Anisotropic Rabi model: bounds on ⟨a†a⟩

A doublet (σz = ±1, σ₊ = σ₋† = |↑⟩⟨↓|) couples to an untruncated oscillator a. In units of a's quantum,
H = a†a + 2.5σz + 1.5(aσ₊ + a†σ₋) + 0.4(a†σ₊ + aσ₋).
Enclose ⟨a†a⟩ in the lowest of the states that H connects to |0,↓⟩ (no quanta).

Bounds are rounded outwards (lower ones down, upper ones up), and pivots are rounded down. Widths come from the printed numbers.

aσ₊ annihilates |0,↓⟩, and a†σ₊ and a†σ₋ alternately generate |0,↓⟩, |1,↑⟩, |2,↓⟩, |3,↑⟩, |4,↓⟩, …. In this chain d(n) = ⟨n|H|n⟩ and β(n) = ⟨n−1|H|n⟩², counting sites from 0.
|2j,↓⟩: d(2j) = 2j − 2.5, β(2j) = 2.25(2j).
|2j+1,↑⟩: d(2j+1) = (2j+1) + 2.5 = 2j + 3.5, β(2j+1) = 0.16(2j+1).
Thus d = −2.5, 3.5, −0.5, 5.5, 1.5, 7.5, 3.5, 9.5, … and β = 0, 0.16, 4.5, 0.48, 9, 0.8, 13.5, 1.12, ….

The lowest state is a trial state for H + εa†a, whose lowest level therefore obeys E(ε) ≤ E(0) + ε⟨a†a⟩. So E(0) is needed from above, and E(±ε) from below. The state ψ = (200, −21, 23, −3, 2) has Σψ² = 40983 and Σdψ² = −100000 + 1543.5 − 264.5 + 49.5 + 6 = −98665.5, and the links subtract 2(4200√0.16 + 483√4.5 + 69√0.48 + 6√9) ≥ 5540.8, so ⟨H⟩ ≤ (−98665.5 − 5540.8)/40983 ≤ −2.5426. Its own value of a†a, (441 + 1058 + 27 + 16)/40983 ≈ 0.0376, is no bound.

For ε = 0.05, d(2j) = 2.1j − 2.5 and d(2j+1) = 2.1j + 3.55. For any weight q > 0, a link can lower the energy by at most qψ(n)² + (β/q)ψ(n−1)², by a completed square. So H ≥ diag R, with R(n) = d(n) − q(n) − β(n+1)/q(n+1) and q(0) = 0. The weights q(2j) = 0.625(2j) and q(2j+1) = 0.625(2j+1) give
R(2j) = 2.1j − 2.5 − 0.625(2j) − 0.256 = 0.85j − 2.756,
R(2j+1) = 2.1j + 3.55 − 0.625(2j+1) − 3.6 = 0.85j − 0.675.
Beyond site 4, R(n) ≥ R(6) = −0.206 ≥ x = −2.5411, so there the pivots of H − x, eliminated inwards by p(n) = d(n) − x − β(n+1)/p(n+1), are at least q(n). From q(5) = 3.125, rounding down:
p(4): 4.2411 − 0.8/3.125 → 3.9851
p(3): 8.1911 − 9/3.9851 → 5.9326
p(2): 2.1411 − 0.48/5.9326 → 2.0601
p(1): 6.0911 − 4.5/2.0601 → 3.9067
p(0): 0.0411 − 0.16/3.9067 → 0.0001
All are positive, so E(0.05) ≥ −2.5411.

For ε = −0.05, d(2j) = 1.9j − 2.5 and d(2j+1) = 1.9j + 3.45. The same q gives R(2j) = 0.65j − 2.756 and R(2j+1) = 0.65j − 0.775. Beyond site 4, R(n) ≥ R(6) = −0.806 ≥ x = −2.545, and from q(5) = 3.125:
p(4): 3.845 − 0.8/3.125 → 3.589
p(3): 7.895 − 9/3.589 → 5.3873
p(2): 1.945 − 0.48/5.3873 → 1.8559
p(1): 5.995 − 4.5/1.8559 → 3.5703
p(0): 0.045 − 0.16/3.5703 → 0.0001
So E(−0.05) ≥ −2.545.

Hence ⟨a†a⟩ ≥ (−2.5411 + 2.5426)/0.05 = 0.03 and ⟨a†a⟩ ≤ (−2.5426 + 2.545)/0.05 = 0.048. With more digits in the energies, and ⟨a†a⟩ ≈ 0.0382 as the scale:
last site kept | ε | lower | upper | width/⟨a†a⟩
2 | ±0.1 | 0.003 | 0.095 | 2.4
2 | ±0.01 | −0.32 | 0.42 | 19
2 | ±0.001 | −3.59 | 3.68 | 190
4 | ±0.1 | 0.032 | 0.047 | 0.39
4 | ±0.01 | 0.0348 | 0.0419 | 0.19
4 | ±0.001 | 0.009 | 0.067 | 1.5
8 | ±0.1 | 0.032 | 0.046 | 0.37
8 | ±0.01 | 0.0376 | 0.0389 | 0.034
8 | ±0.001 | 0.03815 | 0.03828 | 0.0034

The curvature −E″(0) ≈ 0.12 adds about 0.12|ε| to the width at small ε, while errors in the energies are divided by |ε|. From the row with last site 8 and ε = ±0.001, 0.03815 ≤ ⟨a†a⟩ ≤ 0.03828.